Euler–Rayleigh sums for a finite-range well in four dimensions

(a) A particle in four dimensions has H = p² − λv, with ħ = 1, v = 3 − r for r < 1 and v = 0 beyond. Enclose the coupling λ₁ above which it has a negative level. Also bound the next such coupling λ₂ with the same symmetry.
(b) As in (a), with v = 3 − r³ in place of 3 − r.
(c) As in (a), with v = 3 − r⁴ in place of 3 − r.

Bounds are rounded outwards (lower ones down, upper ones up). Gaps and percentages come from the rounded numbers as printed.

(a) The lowest state f is radial. Here ∇²f = f″ + 3f′/r, with weight r³. At zero energy f ∝ 1/r² outside, so f′(1) = −2f(1). The regular solution of −∇²f = λvf is Σ(−λ)ᵏfₖ, with f₀ = 1, and each rⁿ in vfₖ puts rⁿ⁺²/((n + 2)(n + 4)) into fₖ₊₁. With cₖ = fₖ(1) + fₖ′(1)/2, Σ(−λ)ᵏcₖ is entire of order ½ and equals Π(1 − λ/λⱼ). Newton's identities give sₖ = Σλⱼ⁻ᵏ, and sₖ^(−1/k) < λ₁ < sₖ₋₁/sₖ.

Order 1:
  f₁ = 3r²/8 − r³/15
  c₁ = 3/4 − 1/6 = 7/12
  s₁ = c₁ = 7/12
so λ₁ ≥ 1.714.

Order 2:
  f₂ = 3r⁴/64 − 23r⁵/1400 + r⁶/720
  c₂ = 9/64 − 23/400 + 1/180 = 1277/14400
  s₂ = c₁s₁ − 2c₂ = 49/144 − 1277/7200 = 391/2400
so λ₁ ≥ 2.477 and λ₁ ≤ 3.581.

Order 3:
  f₃ = 3r⁶/1024 − 359r⁷/235200 + 173r⁸/672000 − r⁹/71280
  c₃ = 3/256 − 1077/156800 + 173/134400 − 1/12960 = 76969/12700800
  s₃ = c₁s₂ − c₂s₁ + 3c₃ = 2737/28800 − 8939/172800 + 76969/4233600 = 11569/188160
so λ₁ ≥ 2.5336 and λ₁ ≤ 2.6498.

So 2.5336 ≤ λ₁ ≤ 2.6498, a gap of 4.6% of λ₁ itself. Numerically (uncertified) λ₁ ≈ 2.54132. On the same scale the lower bounds 1.7140, 2.4770 and 2.5336 miss it by 33%, 2.5% and 0.30%, and the upper bounds 3.5810 and 2.6498 by 41% and 4.3%.

Removing the first term from s₂, which works best, gives λ₂ ≥ (391/2400 − 1/2.6498²)^(−1/2) ≥ 6.9, against about 12.5 (uncertified).

(b) Order 1:
  f₁ = 3r²/8 − r⁵/35
  c₁ = 3/4 − 1/10 = 13/20
  s₁ = c₁ = 13/20
so λ₁ ≥ 1.538.

Order 2:
  f₂ = 3r⁴/64 − 43r⁷/5880 + r¹⁰/4200
  c₂ = 9/64 − 129/3920 + 1/700 = 8557/78400
  s₂ = c₁s₁ − 2c₂ = 169/400 − 8557/39200 = 1601/7840
so λ₁ ≥ 2.212 and λ₁ ≤ 3.184.

Order 3:
  f₃ = 3r⁶/1024 − 1079r⁹/1552320 + 59r¹²/1234800 − r¹⁵/1071000
  c₃ = 3/256 − 1079/282240 + 59/176400 − 1/126000 = 116033/14112000
  s₃ = c₁s₂ − c₂s₁ + 3c₃ = 20813/156800 − 111241/1568000 + 116033/4704000 = 83/960
so λ₁ ≥ 2.2615 and λ₁ ≤ 2.362.

So 2.2615 ≤ λ₁ ≤ 2.3620, a gap of 4.4% of λ₁ itself. Numerically (uncertified) λ₁ ≈ 2.26804. On the same scale the lower bounds 1.5380, 2.2120 and 2.2615 miss it by 32%, 2.5% and 0.29%, and the upper bounds 3.1840 and 2.3620 by 40% and 4.1%.

Removing the first term from s₂, which works best, gives λ₂ ≥ (1601/7840 − 1/2.362²)^(−1/2) ≥ 6.3, against about 11.3 (uncertified).

(c) Order 1:
  f₁ = 3r²/8 − r⁶/48
  c₁ = 3/4 − 1/12 = 2/3
  s₁ = c₁ = 2/3
so λ₁ ≥ 1.5.

Order 2:
  f₂ = 3r⁴/64 − 7r⁸/1280 + r¹²/8064
  c₂ = 9/64 − 7/256 + 1/1152 = 263/2304
  s₂ = c₁s₁ − 2c₂ = 4/9 − 263/1152 = 83/384
so λ₁ ≥ 2.15 and λ₁ ≤ 3.085.

Order 3:
  f₃ = 3r⁶/1024 − 27r¹⁰/51200 + 157r¹⁴/6021120 − r¹⁸/2903040
  c₃ = 3/256 − 81/25600 + 157/752640 − 1/290304 = 111257/12700800
  s₃ = c₁s₂ − c₂s₁ + 3c₃ = 83/576 − 263/3456 + 111257/4233600 = 11087/117600
so λ₁ ≥ 2.1971 and λ₁ ≤ 2.2927.

So 2.1971 ≤ λ₁ ≤ 2.2927, a gap of 4.3% of λ₁ itself. Numerically (uncertified) λ₁ ≈ 2.20330. On the same scale the lower bounds 1.5000, 2.1500 and 2.1971 miss it by 32%, 2.4% and 0.28%, and the upper bounds 3.0850 and 2.2927 by 40% and 4.1%.

Removing the first term from s₂, which works best, gives λ₂ ≥ (83/384 − 1/2.2927²)^(−1/2) ≥ 6.2, against about 11.1 (uncertified).